Densest packings on the hexagonal lattice of chains that avoid given separations

The infinite hexagonal lattice of chains consists of the integer points (x, y, z), with metric R² = 3x² + 3xy + 3y² + 2z². Each site has an occupation n = 0 or 1. Pairs fall into symmetry classes, and no two particles may form a pair of an excluded class.

class | R² | example | pairs per site
1 | 2 | (0,0,0) to (0,0,1) | 1
2 | 3 | (0,0,0) to (1,0,0) | 3
3 | 5 | (0,0,0) to (1,0,1) | 6
4 | 8 | (0,0,0) to (0,0,2) | 1
5 | 9 | (0,0,0) to (1,1,0) | 3
6 | 11 | (0,0,0) to (1,0,2), Δz = ±2 | 6
6′ | 11 | (0,0,0) to (1,1,1), Δz = ±1 | 6
7 | 12 | (0,0,0) to (2,0,0) | 3

Bound the greatest density θ of this hard-core gas, over all configurations, when the excluded classes are {1, 2, 3, 4, 5}, {1, 2, 3, 4, 5, 6}, {1, 2, 3, 4, 5, 6, 6′} or {1, 2, 3, 4, 5, 6, 6′, 7}.

An inequality that holds in every state of a small cluster can be averaged over all the cluster's symmetry images. That makes it a linear constraint on θ = ⟨n⟩ in any configuration, periodic or not. Below, a, b, c, … are the values on a cluster's sites, in order, and brackets give the classes of their pairs.

Excluding {1, 2, 3, 4, 5}.
On the pair a (0,0,0), b (0,0,1) [excluded], ⟨(1−a)(1−b)⟩ = 1 − 2θ ≥ 0. Hence θ ≤ 1/2.
On the equilateral triangle a (0,0,0), b (1,0,0), c (0,1,0) [all pairs excluded], only one particle fits, so 1 − 3θ ≥ 0. Hence θ ≤ 1/3.
On a (1,−1,0), b (0,0,0), c (1,0,0), d (2,0,0), e (0,1,0), f (1,1,0), g (1,−1,1), k (0,0,1), l (1,0,1), m (2,0,1), o (0,1,1), p (1,1,1), add these lines, whose means follow the arrows:
  −(b + c + e + f + k + l + o + p) → −8θ
  bp + fk − (am + dg) → 0, in a further class 6′, with R² = 11
Over 29 allowed states the least sum is −1, so 1 − 8θ ≥ 0. Hence θ ≤ 1/8.
With particles only at (0,0,0), with periods (1,0,2), (−1,0,2), (0,2,0) (8-site cell, space group Fmmm), θ = 1/8 is attained.

Excluding {1, 2, 3, 4, 5, 6}.
On a (0,0,0), b (1,0,0), c (0,1,0), d (0,0,1), e (1,0,1), f (0,1,1), g (0,0,2), k (1,0,2), l (0,1,2) [all pairs excluded], only one particle fits, so 1 − 9θ ≥ 0. Hence θ ≤ 1/9.
With particles only at (0,0,0), with periods (2,−1,−1), (1,1,1), (1,−2,1) (9-site cell, space group R-3m), θ = 1/9 is attained.

Excluding {1, 2, 3, 4, 5, 6, 6′}.
On a (1,−1,0), b (0,0,0), c (1,0,0), d (2,0,0), e (0,1,0), f (1,1,0), g (0,0,1), k (1,0,1), l (0,1,1), m (1,1,1), o (1,−1,2), p (0,0,2), r (1,0,2), s (2,0,2), t (0,1,2), u (1,1,2), add:
  −(b + c + e + f + g + k + l + m + p + r + t + u) → −12θ
  bu + fp − (as + do) → 0, in a further class 9, with R² = 17
Over 37 allowed states the least sum is −1, so 1 − 12θ ≥ 0. Hence θ ≤ 1/12.
With particles only at (0,0,0), with periods (2,0,0), (0,2,0), (0,0,3) (12-site cell, space group P6/mmm), θ = 1/12 is attained.

Excluding {1, 2, 3, 4, 5, 6, 6′, 7}. The bound θ ≤ 1/12 still holds.
With particles only at (0,0,0), with periods (2,0,1), (0,2,−1), (−2,2,1) (12-site cell, space group R-3m), θ = 1/12 is attained.

excluded classes | sites in the largest cluster that the bound uses | upper bound | packing's density | gap relative to that density
{1, 2, 3, 4, 5} | 12 | 1/8 | 1/8 | 0
{1, 2, 3, 4, 5, 6} | 9 | 1/9 | 1/9 | 0
{1, 2, 3, 4, 5, 6, 6′} | 16 | 1/12 | 1/12 | 0
{1, 2, 3, 4, 5, 6, 6′, 7} | 16 | 1/12 | 1/12 | 0